Enclosing the natural occupation numbers of 1,3,4-oxadiazole

1,3,4-Oxadiazole, C₂H₂N₂O, is the planar ring O–CH–N–N–CH, numbered 1 to 5 in that order. The ring atoms lie on a circle in the yz plane, with z pointing from its centre to O1 and numbers increasing from +z towards +y, and outside bonds are radial. Its bonds, and their symmetric copies, are O1–C2 = 1.34, C2–N3 = 1.30, N3–N4 = 1.38 and C–H = 1.09 Å. Ĥ is the Coulomb Hamiltonian of 6 π electrons (30 more are frozen) in 5 orbitals: π₁² π₂² π₃² of Hartree–Fock (RHF) in cc-pVDZ, and the 2 virtual π combinations closest to the STO-3G space. Its rounded integrals define a finite-basis problem, not the continuum one. Energies are in mEh, with totals counted from E(RHF) = −260.625 Eh. The Fock levels are π₁ −695 (54% on O1), π₂ −484 (33% each on N3 and N4), π₃ −391 (31% each on C2 and C5), π₄ 220 (33% each on C2 and C5) and π₅ 281 (31% each on N3 and N4). Percentages are uncertified weights of orbitals on atoms and, below, of vectors in excitations i → a of the RHF determinant (only the largest are listed).

ψ is the lowest of 28 ¹A₁ states (in C₂v), and n₁ ≥ … ≥ n₅ are the eigenvalues of its spin-summed one-electron density matrix. Given sharp floors L under its energy and β under the next level, bound them from the energies E and occupations of trial states φ: the normalized Møller–Plesset wavefunctions through a given order. Bounds are rounded outwards. Widths are taken from the printed bounds; other table entries, intermediate steps and diagnostics use unrounded values.

As an exception, sums of occupations come from their rounded bounds. The margin (±) from Weyl's inequality is rounded up.

The second ¹A₁ level (34% π₂ → π₄), rounded down, is β = 286. A verified Cholesky factorization of Ĥ − β plus a rank-one term proves that only ψ lies below it (this step needs the whole matrix, and is not timed below). A converged Temple bound gives L ≈ −57.469. By Eckart, the angle between φ and ψ has sin²θ ≤ (E − L)/(β − L). Half of any orbital's occupation is a probability, sin²α, and no measurement separates two states by more than their angle, so α moves by at most θ. By min–max this holds for each n_k.

Order 2 lies 2.2637 above L, so θ ≤ arcsin √(2.2637/343.469) ≈ 0.08128. Its n₄ = 0.0457 has α = 0.1518, so ψ's lies between 2 sin²(0.1518 − θ) and 2 sin²(0.1518 + θ), in [0.009, 0.107]. Its n₃ = 1.9489 has α = 1.4102, so ψ's lies between 2 sin²(1.4102 − θ) and 2 sin²(1.4102 + θ), in [1.885, 1.988]. Weyl's inequality with the trace distance gives only n₄ = 0.0457 ± 0.163, which does not even prove it positive. The last column divides by the uncertified true n₄ = 0.0682.
φ | dimension | ms to find φ | E − L | θ ≤ | true θ (uncertified) | n₃ of φ | of ψ | n₄ of φ | of ψ | width/n₄
RHF | 1 | <0.1 | 57.5 | 0.422 | 0.26 | 2 | [1.665, 2] | 0 | [0, 0.335] | 4.9
order 1 | 16 | 0.4 | 10.6 | 0.177 | 0.12 | 1.9741 | [1.836, 2] | 0.0241 | [0, 0.160] | 2.3
order 2 | 28 | 0.6 | 2.26 | 0.0813 | 0.055 | 1.9489 | [1.885, 1.988] | 0.0457 | [0.009, 0.107] | 1.4
order 3 | 28 | 0.8 | 0.512 | 0.0387 | 0.026 | 1.9354 | [1.905, 1.960] | 0.0574 | [0.034, 0.086] | 0.76
order 4 | 28 | 1 | 0.119 | 0.0187 | 0.013 | 1.9290 | [1.914, 1.943] | 0.0633 | [0.050, 0.077] | 0.40
order 6 | 28 | 1 | 0.00621 | 0.00426 | 0.0028 | 1.9252 | [1.9218, 1.9284] | 0.0673 | [0.0642, 0.0705] | 0.092
order 8 | 28 | 2 | 0.000260 | 0.000871 | 0.00056 | 1.9245 | [1.9238, 1.9252] | 0.0680 | [0.0674, 0.0687] | 0.019

With order 8's θ ≤ 0.000871:
occupation | φ's natural orbital | in φ | α | in ψ
n₁ | 80% π₁ | 1.99235 | 1.50890 | [1.99213, 1.99257]
n₂ | 80% π₂ | 1.94901 | 1.41044 | [1.9484, 1.9496]
n₃ | 100% π₃ | 1.92453 | 1.37530 | [1.9238, 1.9252]
n₄ | 100% π₄ | 0.06804 | 0.18551 | [0.0674, 0.0687]
n₅ | 100% π₅ | 0.06607 | 0.18277 | [0.0654, 0.0667]

The weak occupations, from n₄ on, add up to [0.1328, 0.1354], while 6 less the others gives [0.1326, 0.1357]. Between 0.02 and 1.98, a common rule for choosing active orbitals, lie n₂ to n₅, and provably no others. Lowering L by 0.1 would widen n₄ to [0.056, 0.081], by 1 to [0.034, 0.113] and by 10 to [0.0005, 0.2411].